Casimir bounds for a Heisenberg magnet on an infinite strip of fused hexagons

Site i has spin sᵢ and spin vector Sᵢ (ħ = 1). H is the sum of h over all shifts of the site numbers by multiples of 4. Enclose the ground-state energy per cell, e₀, for
  (a) h = 2S₁·S₂ + S₁·S₃ + S₂·S₄ + S₃·S₅ + S₄·S₆, with spin 5/2 on sites 1 and 2; 1/2 on sites 3 and 4
  (b) h = 3S₁·S₂ + S₁·S₃ + 2S₂·S₄ + 3S₃·S₅ + 2S₄·S₆, with spin 1/2 on sites 1 and 2; 5/2 on sites 3 and 4

Bounds are rounded outwards (lower ones down, upper ones up). Percentages come from the rounded numbers as printed.

(a) Giving each term its own lowest eigenvalue, e₀ ≥ −49/2. Larger blocks can do better, and the addition of angular momenta solves some of them. Translates of a term count as the same term.

If the spins of two groups of sites add up to p ≥ q, the scalar product of their spin vectors is at least −q(p + 1). Allowing stars (a site with some of its neighbours), write h as the sum of the left sides in
  S₅·(S₃ + S₆ + S₇) ≥ −(5/2)·(9/2) = −45/4
  S₆·(S₄ + S₅ + S₈) ≥ −45/4
The shared terms add up: 1 + 1 = 2 for S₁·S₂. So e₀ ≥ −45/2 = −22.5.

For an upper bound, take the state, repeated every eight sites, with
  S₅ + S₈ (spin 3) and S₆ coupled to spin 1/2 down, with scalar product −10 and ⟨S₅ᶻ⟩ = −10/9, ⟨S₆ᶻ⟩ = 5/6, ⟨S₈ᶻ⟩ = −2/9
  S₉ + S₁₂ (spin 3) and S₇ + S₁₀ + S₁₁ (spin 7/2) coupled to spin 1/2 up, with scalar product −27/2 and ⟨S₇ᶻ⟩ = ⟨S₁₁ᶻ⟩ = 3/14, ⟨S₉ᶻ⟩ = −5/6, ⟨S₁₀ᶻ⟩ = 15/14, ⟨S₁₂ᶻ⟩ = −1/6
In a group of sites at its largest spin p, Sᵢ acts as sᵢ/p times the group's spin, and an inner bond gives sᵢsⱼ. The moments follow from a rule: if spins p and q are coupled to total spin S with Sᶻ = S, the first has the mean z component [S(S+1) + p(p+1) − q(q+1)]/(2S + 2). A bond between separate factors of the state gives ⟨Sᵢᶻ⟩⟨Sⱼᶻ⟩. Two cells give e₀ ≤ [2·(−225/28) − 45/28 − 45/28 + (3/14)·(−10/9) + (−1/6)·(5/6) + 2·(−25/3) + (−10/9)·(3/14) − 5/3 − 45/28 + (−2/9)·(15/14)]/2 = −2525/126 ≤ −20.0396.

Hence −22.5 ≤ e₀ ≤ −20.0396, a gap of 12% of the trial energy's depth below the spectrum's mean (at 0).

(b) Term by term, e₀ ≥ −65/4.

Allowing stars, write h as the sum of the left sides in
  2S₅·S₃ ≥ −2·(1/2)·(7/2) = −7/2
  S₅·(S₃ + S₆ + S₇) ≥ −(1/2)·(13/2) = −13/4
  2S₆·(S₄ + S₅ + S₈) ≥ −2·(1/2)·(13/2) = −13/2
Here 2 + 1 = 3 for S₃·S₅; 1 + 2 = 3 for S₁·S₂. So e₀ ≥ −53/4 = −13.25.

For an upper bound, take the state, repeated every eight sites, with
  S₁₀ and S₈ + S₁₂ (spin 5) coupled to spin 9/2 up, with scalar product −3 and ⟨S₈ᶻ⟩ = ⟨S₁₂ᶻ⟩ = 27/11, ⟨S₁₀ᶻ⟩ = −9/22
  S₃ + S₆ (spin 3) and S₅ coupled to spin 5/2 down, with scalar product −2 and ⟨S₃ᶻ⟩ = −50/21, ⟨S₅ᶻ⟩ = 5/14, ⟨S₆ᶻ⟩ = −10/21
  S₇ and S₉ coupled to spin 2 down, with scalar product −7/4 and ⟨S₇ᶻ⟩ = −7/3, ⟨S₉ᶻ⟩ = 1/3
Two cells give e₀ ≤ [3·(1/3)·(−9/22) + (1/3)·(−50/21) + 2·(−3/2) + 3·(−5/3) + 2·(27/11)·(−10/21) + 3·(−1/3) + (5/14)·(−7/3) + 2·(−10/21)·(27/11) + 3·(−7/4) + 2·(−3/2)]/2 ≤ −11.9806.

Hence −13.25 ≤ e₀ ≤ −11.9806, a gap of 11% of the trial energy's depth below the spectrum's mean (at 0).